Ising model on the breathing kagome lattice: how to share the energy among clusters

The infinite breathing kagome lattice has sites (0,0), (2,0), (0,2), repeated with periods (5,0) and (0,5), with metric R² = x² + xy + y². Each site has a spin σ = ±1, and H = Σ J σᵢσⱼ, counting each pair once, with couplings labelled by symmetry class.

class | R² | example | pairs per site
1 | 4 | (0,0) to (2,0) | 1
2 | 9 | (−3,0) to (0,0) | 1
3 | 19 | (−3,0) to (0,2) | 2
4′ | 25 | (0,2) to (5,2) | 1

Bound the ground-state energy per site, E₀, for (J₁, J₂, J₃, J₄′) = (12, 2, 1, 3), (10, 4, 1, −1) and (10, 3, −3, 1).

With spatial averages C = ⟨σᵢσⱼ⟩, the energy per site is E = J₁C₁ + J₂C₂ + 2J₃C₃ + J₄′C₄′. If a cluster's energy ε averages to E over its symmetry images, then E₀ ≥ min ε. Equal shares divide each coefficient by the number of such terms in the cluster. Optimized shares, from a linear program, move weight between terms that are congruent under the lattice's symmetries. Consistent marginals also allow differences of congruent products that are not in H, which average to zero too. Every bound is checked exactly on all states. The clusters need not be nested, and a site's letter also stands for its value.

sites | cluster | terms in C₁, C₂, C₃, C₄′ | states up to symmetry
6 | a (2,0), b (5,0), c (0,2), d (5,2), e (0,5), f (2,5) | 3, 3, 6, 3 | 16
7 | a (5,−3), b (2,0), c (5,0), d (0,2), e (5,2), f (0,5), g (2,5) | 3, 5, 6, 3 | 72
9 | a (0,−3), b (5,−3), c (−3,0), d (0,0), e (2,0), f (5,0), g (0,2), k (−3,5), l (0,5) | 3, 9, 6, 3 | 104
12 | a (5,−3), b (0,0), c (2,0), d (5,0), e (7,0), f (0,2), g (5,2), k (−3,5), l (0,5), m (2,5), o (5,5), p (0,7) | 9, 9, 12, 3 | 752

The 6-site cluster can be checked by hand. The table below lists its states up to symmetry and a flip of all spins, with their sums of the terms in C₁, C₂, C₃, C₄′, and their energies.
For (12, 2, 1, 3), equal shares for (C₁, C₂, C₃, C₄′) are (4, 2/3, 1/3, 1), which gives ε₁ ≥ −15.
For (10, 4, 1, −1), equal shares are (10/3, 4/3, 1/3, −1/3), which gives ε₂ ≥ −11.
For (10, 3, −3, 1), equal shares are (10/3, 1, −1, 1/3), which gives ε₃ ≥ −20.

abcdef | sums of its terms | 3ε₁ | 3ε₂ | 3ε₃
++++++ | 3, 3, 6, 3 | 57 | 45 | 24
+++++− | 1, 1, 2, 1 | 19 | 15 | 8
++++−− | 3, −1, −2, −1 | 29 | 25 | 32
+++−+− | −1, 3, −2, −1 | −11 | 1 | 4
+++−−+ | −1, −1, 2, −1 | −15 | −11 | −20
+++−−− | 1, 1, −2, −3 | 3 | 15 | 16
++−−++ | −1, −1, −2, 3 | −7 | −19 | −4
++−−+− | −3, 1, −2, 1 | −33 | −29 | −20
+−++−− | 1, −3, −2, 1 | 7 | −5 | 8
+−−++− | −3, −3, 6, −3 | −45 | −33 | −60

For (12, 2, 1, 3), take σ = −1 only at (5,−3), (0,0), (5,0), (0,2), (−3,5), (2,5), with periods (10,0), (0,10) (12-site cell). Its moments (C₁, C₂, C₃, C₄′) are (−1/3, −1/3, 1/3, −1), so E₀ ≤ −7. The table gives a lowest state of each cluster under equal shares, and its lower bounds. Gaps, in brackets, are relative to the ordering energy (a uniformly random configuration’s energy minus this one’s), 7. Consistent marginals gain nothing over optimized shares on these clusters. An entry “same” repeats the bound to its left.

sites | lowest state | equal | optimized
6 | +−−++− | −15 (114%) | same
7 | ++−−++− | −71/5 (103%) | −13 (86%)
9 | +−−+++−+− | −23/3 (9.5%) | −7
12 | ++−+−−++−+−+ | −23/3 (9.5%) | −7

So E₀ = −7. On 7 sites equal shares pick ++−−++−, which, averaged over the cluster's symmetries, gives ⟨ab⟩ = 0 but ⟨df⟩ = −1, although these are congruent.

For (10, 4, 1, −1), take σ = −1 only where x + y ≡ 0 mod 5 (3-site cell). Its moments are (−1/3, −1/3, −1/3, 1), so E₀ ≤ −19/3. Gaps, in brackets, are relative to the ordering energy, 19/3. Consistent marginals gain nothing over optimized shares on these clusters.

sites | lowest state | equal | optimized
6 | +−−++− | −11 (74%) | same
7 | +−−+++− | −59/5 (86%) | −31/3 (63%)
9 | +++−+−++− | −19/3 | same
12 | ++−+−++−+−++ | −19/3 | same

So E₀ = −19/3.

For (10, 3, −3, 1), take σ = +1 only where x − y ≡ 0, 7, 8 mod 15 (9-site cell). Its moments are (−1/3, −1/3, 1, −1/3), so E₀ ≤ −32/3. Gaps, in brackets, are relative to the ordering energy, 32/3. Consistent marginals gain nothing over optimized shares on these clusters.

sites | lowest state | equal | optimized
6 | +−−++− | −20 (88%) | same
7 | ++−−++− | −94/5 (76%) | −40/3 (25%)
9 | ++−++−−++ | −32/3 | same
12 | +++−+−+++−++ | −34/3 (6.3%) | −32/3

So E₀ = −32/3.

The linear programs for the two largest clusters took 0.05 s on 9 sites and 0.2 s on 12 sites.